A four-state model of the dipole moment μ_z of the cyano radical, bounded by hand

The cyano radical, CN, has a bond of 1.16 Å, with z pointing from C to N. Take the Coulomb Hamiltonian Ĥ of 9 electrons (4 more are frozen) in 8 orbitals: 3σ² 4σ² 1π⁴ 5σ¹ of Hartree–Fock (ROHF) in cc-pVTZ, and the 3 virtual combinations closest to the STO-3G space. A is the dipole moment μ_z, Σqz over all charges q, about the centre of nuclear charge (in D).

Keep only the ROHF determinant Φ and the normalized parts 1π² → 2π² of ĤΦ, 1π → 2π of AΦ and 4σ 1π → 5σ 2π of ĤΦ. In that order, rounding defines a finite model. With rows separated by semicolons, the energy above Φ's, in 0.01 Eh, is
H = [0, 32, 0, 11; 32, 131, 5, 12; 0, 5, 79, 1; 11, 12, 1, 108],
and A = −2.269 + 0.1B, with
B = [0, 0, 55, 0; 0, 13, 66, 0; 55, 66, 6, 20; 0, 0, 20, 84].
Enclose ⟨B⟩ in the lowest eigenvector ψ of H, whose eigenvalue is E₀. Bounds are rounded outwards.

The bounds on s² and 2sΔ, and the second proof's energy U, are rounded up before they are used. Widths and the percentage come from the printed numbers.

Without its first row and column, H has Gershgorin discs that start at 131 − 5 − 12 = 114, 79 − 5 − 1 = 73 and 108 − 12 − 1 = 95. By interlacing, its second eigenvalue is at least β = 73. The discs of B give −135 ≤ B ≤ 147. A trial vector with mean energy U and variance σ² is within an angle of ψ whose sine s obeys s² ≤ σ²/(σ² + (β − U)²). If B has mean b and variance Δ² in it, splitting ψ along and across it gives b − 2sΔ − s²(b + 135) ≤ ⟨B⟩ ≤ b + 2sΔ + s²(147 − b).

Φ itself has U = b = 0, σ² = 32² + 11² = 1145 and Δ² = 55² = 3025. So s² ≤ 1145/(1145 + 73²) ≈ 0.177, 2sΔ ≤ 46.3, and ⟨B⟩ lies in [−71, 73].

First-order perturbation theory gives (1, −32/131, 0/79, −11/108), and 20 times that rounds to v = (20, −5, 0, −2). Then v·v = 429, Hv = (−182, −39, −27, −56) and Bv = (0, −65, 730, −168), so U = −3333/429 ≈ −7.7692, σ² = 38510/429 − U² ≈ 29.406, b = 661/429 ≈ 1.541 and Δ² = 565349/429 − b² ≈ 1315. So s² ≤ 29.406/(29.406 + 80.769²) ≈ 0.00449, 2sΔ ≤ 4.87, and ⟨B⟩ lies in [−4, 8].

Correcting each entry but the first by its residual over H_ii − U gives (20, −5 + 77.8/138.8, 27/86.8, −2 + 71.5/115.8), and 5 times that rounds to v = (100, −22, 2, −7). Then v·v = 10537, Hv = (−781, 244, 41, 82) and Bv = (110, −154, 3920, −548), so U = −83960/10537 ≈ −7.968112, σ² = 677902/10537 − U² ≈ 0.84457, b = 26064/10537 ≈ 2.474 and Δ² = 15702520/10537 − b² ≈ 1484. So s² ≤ 0.84457/(0.84457 + 80.968²) ≈ 0.000129, 2sΔ ≤ 0.876, and ⟨B⟩ lies in [1.5, 3.4].

A second proof needs no gap. If H + λB − L is positive, its mean in ψ gives λ⟨B⟩ ≥ L − E₀ ≥ L − U, with U = −7.9681 from the last v. Each L is just under the lowest eigenvalue of H + λB, found numerically, at the best of 12 round λ of each sign. For λ = 0.02 and L = −7.9409 that matrix is [7.9409, 32, 1.1, 11; 32, 139.2009, 6.32, 12; 1.1, 6.32, 87.0609, 1.4; 11, 12, 1.4, 117.6209]. Eliminating from the last row up, exactly but shown rounded, leaves [6.91217, 30.87775, 0.96907; 30.87775, 137.97663, 6.17717; 0.96907, 6.17717, 87.04424], then [6.90138, 30.80898; 30.80898, 137.53826], and finally 6.90138 − 30.80898²/137.53826 ≈ 8×10⁻⁵. All pivots are positive, so ⟨B⟩ ≥ (−7.9409 + 7.9681)/0.02 = 1.36.

For λ = −0.02 and L = −8.0225 that matrix is [8.0225, 32, −1.1, 11; 32, 138.7625, 3.68, 12; −1.1, 3.68, 86.9025, 0.6; 11, 12, 0.6, 114.3425]. Eliminating from the last row up, exactly but shown rounded, leaves [6.96428, 30.84557, −1.15772; 30.84557, 137.50313, 3.61703; −1.15772, 3.61703, 86.89935], then [6.94885, 30.89376; 30.89376, 137.35257], and finally 6.94885 − 30.89376²/137.35257 ≈ 0.0001. All pivots are positive, so ⟨B⟩ ≤ (−8.0225 + 7.9681)/(−0.02) = 2.72.

The second proof's interval is 1.4 times narrower than the first proof's best. Together they put ⟨B⟩ in [1.5, 2.72], and this model's ⟨A⟩ in [−2.119, −1.997] D. Diagonalization (uncertified) gives E₀ = −7.9749, a second eigenvalue of 78.6 against β = 73, and ⟨B⟩ = 2.039, of whose size the width is 60%. With all ²A₁ states of these orbitals, ⟨A⟩ would be −1.67; the bounds cover neither the truncation nor the rounding.